Saturation field of competing exchange on the J₁–J₂ triangular lattice, J = (−1, 1)

Spins 1/2 sit on the infinite J₁–J₂ triangular lattice. Its 2D cell has one site (A), and A(1,0) is A shifted by (1,0) cells. Each cell's six bonds form two symmetry classes:
class 1, J₁ = −1: A–A(1,0), A–A(0,1), A–A(1,−1) (first neighbours, making a connected net)
class 2, J₂ = 1: A–A(1,1), A–A(2,−1), A–A(1,−2) (second neighbours, making separate nets)
H = Σ J Sᵢ·Sⱼ − h Σ Sᶻᵢ counts each bond once, with ħ = 1. Bound h*, the least h at which the fully polarized state is a ground state.

Bounds are rounded outwards (lower ones down, upper ones up), and a tiny safety margin can shift even round values. Gaps and percentages come from the printed bounds.

Let p₁, p₂ average the singlet projector Π = 1/4 − S·S by class, and n average ν = 1/2 − Sᶻ. A cell's energy exceeds the polarized state's by 3p₁ − 3p₂ + hn. Since 0 ≤ Πᵢⱼ ≤ νᵢ + νⱼ, and the antiferromagnetic couplings sum to 6 at A, h* ≤ 6.

A magnon is one flipped spin in a Bloch wave.

Each of these optimized states lies below the polarized one for h under its entry, by interval arithmetic.
state | h* ≥
one magnon, with Bloch phases (0°, 90°) per cell | 2.000
two magnons over 3000 nearby relative positions, with Bloch phases (0°, 180°) per cell | 2.015
three magnons over 9000 nearby relative positions, with Bloch phases (0°, −90°) per cell | 2.001
four unentangled spins, repeated by (2,−4) (1,0), with n = 0.06 | 1.876
one 16-site cluster, repeated by (4,−4) (1,3), with n = 0.11 | 1.884
one 16-site cluster joined by three 4-site gates, repeated by (4,−4) (1,3), with n = 0.14 | 1.894
A search for compact bound states of four magnons found none that beats one magnon.

Spread the coefficients of 3p₁ − 3p₂ + hn over a cluster to make an operator W, perhaps with added terms whose weights cancel over equivalent places. If W ≥ 0, then summing its symmetry copies shows that no state lies below the polarized one, so h* ≤ h. Here are six of 50 clusters tried with tuned weights, each the best trade-off of bound and simplicity in its size range, except V, picked as a weaker contrast:
I, a tetrahedron: A, A(1,0), A(0,−1), A(−1,1)
II, a class-1 bond with four of its 16 neighbours: A, A(1,0), A(0,−1), A(1,1), A(−1,1), A(2,−1)
III, a class-2 triangle with six of its 22 neighbours: A, A(1,1), A(−1,2), A(1,0), A(−1,1), A(0,2), A(0,−1), A(2,1), A(−2,3)
IV, a class-2 triangle with nine of its 22 neighbours: A, A(1,1), A(−1,2), A(1,0), A(−1,1), A(0,2), A(0,−1), A(2,1), A(−2,3), A(2,−1), A(−2,1), A(0,3)
V, a class-2 triangle with nine of its 22 neighbours: A, A(1,1), A(−1,2), A(1,0), A(−1,1), A(0,2), A(−1,0), A(2,0), A(1,−1), A(1,2), A(−2,2), A(−1,3)
VI, A with its twelve neighbours: A, A(1,0), A(−1,0), A(0,1), A(0,−1), A(1,−1), A(−1,1), A(1,1), A(−1,−1), A(2,−1), A(−2,1), A(1,−2), A(−1,2)
The table has the best h at which a search by Newton's method certified each, to 0.001, with the number of free weights in brackets.
cluster | sites | equal weights | tuned weights | added pair terms | added three-site terms | gap relative to 2.015 | seconds
I | 4 | 4.001 | 2.667 (1) | none free | none free | 32% | 0.4
II | 6 | 2.808 | 2.633 (3) | 2.625 (7) | 2.602 (12) | 29% | 1
III | 9 | 3.318 | 2.524 (5) | 2.506 (11) | 2.495 (32) | 24% | 4
IV | 12 | 2.781 | 2.470 (3) | 2.447 (9) | not run | 21% | 6
V | 12 | 4.001 | 3.001 (3) | 2.888 (9) | not run | 43% | 15
VI | 13 | 3.792 | 2.421 (6) | 2.393 (16) | not run | 19% | 16

At h = 2.43, number the sites of VI from 1 to 13 and share out these weights evenly:
Π, class 1, total 3: 1.27 over 1–2, 1–3, 1–4, 1–5, 1–6, 1–7; 0.02 over 2–4, 2–6, 3–5, 3–7, 4–7, 5–6; 1.71 over 2–8, 2–10, 3–9, 3–11, 4–8, 4–13, 5–9, 5–12, 6–10, 6–12, 7–11, 7–13
Π, class 2, total −3: −1.74 over 1–8, 1–9, 1–10, 1–11, 1–12, 1–13; −0.43 over 2–5, 2–7, 3–4, 3–6, 4–6, 5–7; −0.83 over 8–10, 8–13, 9–11, 9–12, 10–12, 11–13
ν, total 2.43: 0.85 over 1; −0.1 over 2, 3, 4, 5, 6, 7; 1.68 over 8, 9, 10, 11, 12, 13
With 1 to 6 flipped spins, W's lowest levels are 0.00083, 0.0019, 0.0019, 0.032, 0.098, 0.17, and no other sector of flipped spins goes below the least of them. Interval Cholesky factorization proves W ≥ 0.00083 outside the polarized state, where it vanishes, so h* ≤ 2.43. The table's 2.421 comes from a separate certificate at that h, with the weights tuned to seven decimals.

The best upper bound is the table's entry for VI with added pair terms, whose certificate isn't printed. So 2.015 ≤ h* ≤ 2.393. Cluster VI closes 91% of the distance from 6 to 2.015.